Ground-state phase diagram of the Ising model on the hcp lattice

The infinite hcp lattice consists of the integer points (x, y, z) with x − y ≡ 0 mod 3 for even z and x − y ≡ 1 mod 3 for odd z, with metric R² = x² + xy + y² + 2z². Each site has a spin σ = ±1, and H = Σ J σᵢσⱼ + Σ Y σᵢσⱼσₖσₗ, counting each pair once, with couplings labelled by symmetry class. Y acts on every image of the tetrahedron (0,0,0), (1,1,0), (1,0,1), (0,2,1) (6 per site).

class | R² | example | pairs per site
1 | 3 | (0,0,0) to (1,1,0), Δz = 0 | 3
1′ | 3 | (0,0,0) to (1,0,1), Δz = ±1 | 3
3 | 8 | (0,0,0) to (0,0,2) | 1

Bound the ground-state energy per site, E₀, for all real J₁, J₁′, J₃ and Y.

With spatial averages C = ⟨σᵢσⱼ⟩ and U = ⟨σᵢσⱼσₖσₗ⟩, the energy per site is E = 3J₁C₁ + 3J₁′C₁′ + J₃C₃ + 6YU. An inequality that holds in every state of a small cluster can be averaged over all the cluster's symmetry images. That makes it a linear constraint on these moments in any configuration, periodic or not. Below, a, b, c, … are the values on a cluster's sites, in order, and brackets give the classes of their pairs.

On the triangle a (0,0,0), b (1,0,1), c (0,0,2) [ab, bc in class 1′; ac in 3], ⟨(a−b+c)²⟩ = 3 − 4C₁′ + 2C₃ ≥ 1, as the sum is odd, so L₁ = 1 − 2C₁′ + C₃ ≥ 0.
On the sites of L₁, (a+b+c)² ≥ 1 gives L₂ = 1 + 2C₁′ + C₃ ≥ 0.
On the equilateral triangle a (0,0,0), b (1,1,0), c (−1,2,0) [all pairs in class 1], (a+b+c)² ≥ 1 gives L₃ = 1 + 3C₁ ≥ 0.
On the tetrahedron a (0,0,0), b (1,1,0), c (1,0,1), d (0,2,1), add these lines, whose means follow the arrows:
  −(ab + cd) → −2C₁
  abcd → U
Over 2⁴ states the least sum is −1, so L₄ = 1 − 2C₁ + U ≥ 0.
On the sites of L₄, add:
  −(ac + bd) → −2C₁′
  abcd → U
Over 2⁴ states the least sum is −1, so L₅ = 1 − 2C₁′ + U ≥ 0.
On the sites of L₄, add:
  ac + bd → 2C₁′
  abcd → U
Over 2⁴ states the least sum is −1, so L₆ = 1 + 2C₁′ + U ≥ 0.
On a (0,0,0), b (1,1,0), c (−1,2,0), d (1,0,1), e (0,2,1), add:
  ac → C₁
  −(abde + bcde) → −2U
Over 2⁵ states the least sum is −1, so L₇ = 1 + C₁ − 2U ≥ 0.
On the triangular bipyramid a (1,0,−1), b (2,−1,0), c (0,0,0), d (1,1,0), e (1,0,1) [bc, bd, cd in 1; ab, ac, ad, be, ce, de in 1′; ae in 3], ⟨(b+c+d−a−e)²⟩ = 5 + 6C₁ − 12C₁′ + 2C₃ ≥ 1, so L₈ = 2 + 3C₁ − 6C₁′ + C₃ ≥ 0.
On the sites of L₈, ⟨(a+b+c+d+e)²⟩ = 5 + 6C₁ + 12C₁′ + 2C₃ ≥ 1, so L₉ = 2 + 3C₁ + 6C₁′ + C₃ ≥ 0.
On the regular octahedron a (0,0,0), b (1,1,0), c (−1,2,0), d (1,0,1), e (−1,1,1), f (0,2,1), add:
  abde + abdf + acde + acef + bcdf + bcef → 6U
Over 2⁶ states the least sum is −2, so L₁₀ = 1 + 3U ≥ 0.
On a (1,0,−1), b (−1,1,−1), c (0,2,−1), d (0,0,0), e (1,1,0), f (−1,2,0), g (1,0,1), k (−1,1,1), l (0,2,1), m (0,0,2), o (1,1,2), p (−1,2,2), r (1,0,3), s (−1,1,3), t (0,2,3), add:
  −2(ab + ac + bc + rs + rt + st) − 4(de + df + ef + mo + mp + op) − 6(gk + gl + kl) → −54C₁
  −3(ad + ae + bd + bf + ce + cf + mr + ms + or + ot + ps + pt) − 4(dg + dk + eg + el + fk + fl + gm + go + km + kp + lo + lp) → −84C₁′
  2(ag + bk + cl + dm + eo + fp + gr + ks + lt) → 18C₃
  3(degk + degl + dfgk + dfkl + efgl + efkl + gkmo + gkmp + glmo + glop + klmp + klop) + 2(abde + abdf + acde + acef + bcdf + bcef + mors + mort + mprs + mpst + oprt + opst) → 60U
Over 2¹⁵ states the least sum is −60, so L₁₁ = 10 − 9C₁ − 14C₁′ + 3C₃ + 10U ≥ 0.
On the sites of L₁₁, add:
  −2(ab + ac + bc + rs + rt + st) − 4(de + df + ef + mo + mp + op) − 6(gk + gl + kl) → −54C₁
  4(dg + dk + eg + el + fk + fl + gm + go + km + kp + lo + lp) + 3(ad + ae + bd + bf + ce + cf + mr + ms + or + ot + ps + pt) → 84C₁′
  2(ag + bk + cl + dm + eo + fp + gr + ks + lt) → 18C₃
  3(degk + degl + dfgk + dfkl + efgl + efkl + gkmo + gkmp + glmo + glop + klmp + klop) + 2(abde + abdf + acde + acef + bcdf + bcef + mors + mort + mprs + mpst + oprt + opst) → 60U
Over 2¹⁵ states the least sum is −60, so L₁₂ = 10 − 9C₁ + 14C₁′ + 3C₃ + 10U ≥ 0.

These, with the obvious 1 − C₃ ≥ 0, enclose a polytope with 18 vertices. As E is linear, its least value at a vertex bounds E₀ from below.

vertex | k with Lₖ = 0 | C₁ | C₁′ | C₃ | U | E
I | 1, 4, 5, 7, 8, 11 | 1 | 1 | 1 | 1 | 3J₁ + 3J₁′ + J₃ + 6Y
II | 2, 4, 6, 7, 9, 12 | 1 | −1 | 1 | 1 | 3J₁ − 3J₁′ + J₃ + 6Y
III | 1, 2, 4, 7 | 1 | 0 | −1 | 1 | 3J₁ − J₃ + 6Y
IV | 3, 5, 8, 10 | −1/3 | 1/3 | 1 | −1/3 | J₁′ + J₃ − J₁ − 2Y
V | 1, 2, 3, 8, 9, 10 | −1/3 | 0 | −1 | −1/3 | −J₁ − J₃ − 2Y
VI | 3, 6, 9, 10 | −1/3 | −1/3 | 1 | −1/3 | J₃ − J₁ − J₁′ − 2Y
VII | 4, 5, 10 | 1/3 | 1/3 | 1 | −1/3 | J₁ + J₁′ + J₃ − 2Y
VIII | 4, 5, 10, 11 | 1/3 | 1/3 | 1/3 | −1/3 | (3J₁ + 3J₁′ + J₃ − 6Y)/3
IX | 4, 6, 10 | 1/3 | −1/3 | 1 | −1/3 | J₁ − J₁′ + J₃ − 2Y
X | 4, 6, 10, 12 | 1/3 | −1/3 | 1/3 | −1/3 | (3J₁ − 3J₁′ + J₃ − 6Y)/3
XI | 1, 2, 4, 10 | 1/3 | 0 | −1 | −1/3 | J₁ − J₃ − 2Y
XII | 3, 7, 8 | −1/3 | 1/3 | 1 | 1/3 | J₁′ + J₃ + 2Y − J₁
XIII | 1, 2, 3, 7, 8, 9 | −1/3 | 0 | −1 | 1/3 | 2Y − J₁ − J₃
XIV | 3, 7, 9 | −1/3 | −1/3 | 1 | 1/3 | J₃ + 2Y − J₁ − J₁′
XV | 1, 5, 8, 10, 11 | 1/9 | 1/3 | −1/3 | −1/3 | (J₁ + 3J₁′ − J₃ − 6Y)/3
XVI | 2, 6, 9, 10, 12 | 1/9 | −1/3 | −1/3 | −1/3 | (J₁ − 3J₁′ − J₃ − 6Y)/3
XVII | 1, 4, 10, 11 | 1/3 | 1/12 | −5/6 | −1/3 | (12J₁ + 3J₁′ − 10J₃ − 24Y)/12
XVIII | 2, 4, 10, 12 | 1/3 | −1/12 | −5/6 | −1/3 | (12J₁ − 3J₁′ − 10J₃ − 24Y)/12

Periodic structures realize these:
I: σ = +1 everywhere.
II: σ = −1 only where z ≡ 0 mod 2 (2-site cell).
III: σ = −1 only where z ≡ 0, 3 mod 4 (4-site cell).
IV: σ = −1 only where x + y + z ≡ 0 mod 2 (4-site cell).
V: σ = −1 only where 2x + 2y + z ≡ 0, 1 mod 4 (4-site cell).
VI: σ = −1 only where x + y ≡ 0 mod 2 (4-site cell, B19 order).
VII: σ = −1 only where 2x + 3z ≡ 0 mod 6 (6-site cell).
VIII: σ = +1 only where 2x − z ≡ 0 mod 6 (6-site cell).
IX: σ = −1 only where 2x + 3z ≡ 1, 3 mod 6 (6-site cell).
X: σ = −1 only where 2x − z ≡ 1, 3 mod 6 (6-site cell).
XI: σ = −1 only at (0,0,0), (1,0,1), (0,2,1), (0,3,2), with periods (1,1,0), (3,−3,0), (0,0,4) (8-site cell).
XII: σ = −1 only where y ≡ 0, 1 mod 4 (8-site cell).
XIII: σ = −1 only at (0,0,0), (0,3,0), (1,0,1), (0,2,1), with periods (1,1,2), (1,1,−2), (−2,4,0) (8-site cell).
XIV: σ = −1 only where y + 2z ≡ 0, 1 mod 4 (8-site cell).
XV: σ = −1 only where x + y − z ≡ 0, 1, 2 mod 6 (12-site cell).
XVI: σ = −1 only where x + y + 2z ≡ 0, 1, 2 mod 6 (12-site cell).

No structure was found for XVII or XVIII, so the bounds do not meet everywhere. At J₁ = −1, J₁′ = 1, J₃ = 1, Y = 1, for example, XVIII and XI give −49/12 ≤ E₀ ≤ −4, a gap of 0.76% of the range of the realized vertices' energies, −4 to 7. A realized vertex is a ground state wherever no adjacent vertex (in brackets) is lower, for example:
XIV: 2J₁ + 2Y ≥ J₁′ (II), Y ≤ 0 (VI), J₁′ ≥ 0 (XII), J₁′ ≥ 2J₃ (XIII).
XV: 4J₁ + 3J₁′ + 2J₃ + 12Y ≥ 0 (I), J₃ ≥ J₁ (IV), 4J₁ + 3J₁′ + 2J₃ ≤ 0 (V), J₁ + J₃ ≥ 0 (VIII), 8J₁ ≥ 9J₁′ + 6J₃ (XVII).
XVI: 4J₁ + 2J₃ + 12Y ≥ 3J₁′ (II), 3J₁′ ≥ 4J₁ + 2J₃ (V), J₃ ≥ J₁ (VI), J₁ + J₃ ≥ 0 (X), 8J₁ + 9J₁′ ≥ 6J₃ (XVIII).

The last table starts from the box in which each moment has its own range, and admits the Lₖ by cluster size. It counts the region's vertices and those that a structure realizes. The searches whose results were kept took 3 s.

inequalities | vertices | realized | relative volume
none | 16 | 2 | 12.7
up to 3 sites | 12 | 3 | 4.24
up to 4 sites | 10 | 3 | 2.03
up to 5 sites | 12 | 8 | 1.17
up to 6 sites | 16 | 14 | 1.003
up to 15 sites | 18 | 16 | 1.000